Is there a gap in a qubit chain with the move 011 ↔ 101?

Each site of an infinite chain has the states |0⟩, |1⟩, and H = Σhᵢ, where hᵢ acts on 3 consecutive sites as 3P₁ + (1/2)P₂, with orthogonal projectors on
P₁: |011⟩ − 2|101⟩
P₂: the span of |001⟩, |110⟩
Bound Δ, the infimum of the positive spectrum over all finite defects and domain walls between zero-energy states.

All bounds are rounded outwards (lower ones down, upper ones up). The percentage width comes from the printed bounds, as does the percentage after “at least”, which is rounded down.

The moves conserve the count N(1). Up to period 3, the repeating patterns on which no term acts are 0 and 1.

Upper bounds. H maps a finite defect in such patterns only to other shapes and positions of it, and any positive level among these is at least Δ (z is the Bloch phase per step, tried at ±1). A search of hundreds of defects for low levels gave these examples:
- …111 0 111… only hops, in steps of 1. On it 10H = 35 − 12z − 12z⁻¹. At z = 1 this is 11/10.
- …000 11 000… and …000 101 000… form a closed class, which stays in place. On it 10H = [[16,−12], [−12,29]]. Here the lowest level is (45 − √745)/20 ≤ 0.8853.
- …111 000… cannot move. On it H = 1/2.

On 4 sites, h₁+h₂ splits the strings on which it acts into connected classes:
0001 (and 4 more with this spectrum): 1/2
0011 0101 (and 1 more with this spectrum): [[11,−12], [−12,24]]/10, characteristic polynomial 10x² − 35x + 12, eigenvalues (35 − √745)/20, (35 + √745)/20
0111 1011 1101: [[6,−12,0], [−12,30,−12], [0,−12,29]]/10, characteristic polynomial 50x³ − 325x² + 468x − 9, eigenvalues 0.0195, 2.12, 4.37

On 5 sites, h₁+h₂+h₃ has these classes:
00001 (and 8 more with this spectrum): 1/2
00011 00101: [[11,−12], [−12,29]]/10, eigenvalues 1/2, 7/2
00110 01010: [[8,−6], [−6,12]]/5, characteristic polynomial 5x² − 20x + 12, eigenvalues (10 − 2√10)/5, (10 + 2√10)/5
00111 01011 01101 10011 10101: [[11,−12,0,0,0], [−12,30,−12,0,0], [0,−12,35,0,−12], [0,0,0,11,−12], [0,0,−12,−12,48]]/10, eigenvalues 0.392, 0.712, 2.33, 4.18, …
01100 10100: [[11,−12], [−12,24]]/10, characteristic polynomial 10x² − 35x + 12, eigenvalues (35 − √745)/20, (35 + √745)/20
01110 10110 11010: [[11,−12,0], [−12,35,−12], [0,−12,29]]/10, eigenvalues 1/2, 23/10, 47/10
01111 10111 11011 11101: [[6,−12,0,0], [−12,30,−12,0], [0,−12,35,−12], [0,0,−12,29]]/10, characteristic polynomial 100x⁴ − 1000x³ + 3067x² − 2862x + 63, eigenvalues 0.0226, 1.72, 3.23, 5.02
11001: 1

A short certificate, checked exactly, is M = −0.15{h₁,h₂} + 0.4{h₂,h₃} + 0.75{h₃,h₄} + 0.51{h₁,h₃} + 0.49{h₂,h₄} + {h₁,h₄} + ΣᵢΣ_P aᵢ(P) g(P) Pᵢ ≥ 0, where h = Σg(P) P:
projector | g | a₁, a₂, a₃, a₄ | g − Σa
P₁ | 3 | 0.8, 1, 0.95, 0.08 | 0.17
P₂ | 1/2 | 0.14, 0.15, 0.02, 0.02 | 0.17
The anticommutators have total weight 1 at each distance up to 3, as in H², and farther terms commute and have products ≥ 0. So the translates of M add up to at most H² − 0.17H, and Δ ≥ 0.17.

Lower bounds. Let εₘ be the least nonzero level of m consecutive terms with open ends. Terms more than 2 apart commute, so their products are ≥ 0, and ‖h‖ ≤ 3. Squaring the block and adding its translates, as Knabe did, then gives Δ ≥ (mεₘ − 2² × 3)/(m − 2), which no length below makes positive. More flexibly, a semidefinite program makes Σᵢⱼhᵢhⱼ/(m − |i − j|) − γΣhᵢ/m + Y⊗1 − 1⊗Y ≥ 0 on the block, where Y acts on the excited states of m − 1 terms, within each class of strings that they connect. Over all translates Y cancels and only distant products are missing, so H² ≥ γH and Δ ≥ γ.
m | largest matrix | εₘ ≥ | in the class of | unknowns in Y | γ | seconds
3 | 5 | 0.0225 | 01111 | 17 | 0.298 | 0.05
4 | 9 | 0.0230 | 011111 | 50 | 0.499999 | 0.1
5 | 14 | 0.0231 | 0111111 | – | not run | 0.02
6 | 28 | 0.0231 | 01111111 | – | not run | 0.04
7 | 48 | 0.0231 | 011111111 | – | not run | 0.06
8 | 90 | 0.0231 | 0111111111 | – | not run | 0.1
9 | 165 | 0.0231 | 01111111111 | – | not run | 0.2

What mattered at m = 4. Each version of that inequality is limited by a worst block state (uncertified), whose products at distance 0, 1, … add up to about the best γ, in units of its energy. With Y = 0 it has 59, 36, 5, <1% of its energy on successive terms, whereas Y forces equal shares.
version | % of its energy in the leading parts of h | products by distance | γ
Y = 0 | P₂: 62, P₁: 38 | 1.451, −2.037, 0.300, ≈0 | none
no products beyond distance 2 | P₂: 94, P₁: 6 | 0.655, 0.008, −0.185 | 0.478
full | P₂: 100 | 0.500, ≈0, ≈0, ≈0 | 0.499999

So 0.499999 ≤ Δ ≤ 1/2, a width of under 0.001% of the upper bound. The level ε₉ ≤ 0.0232, with 66, 29, 4, 1, <1, ≈0, ≈0, ≈0, ≈0% of its energy on successive terms, lies at least 95% below Δ: the ends put it inside the bulk gap.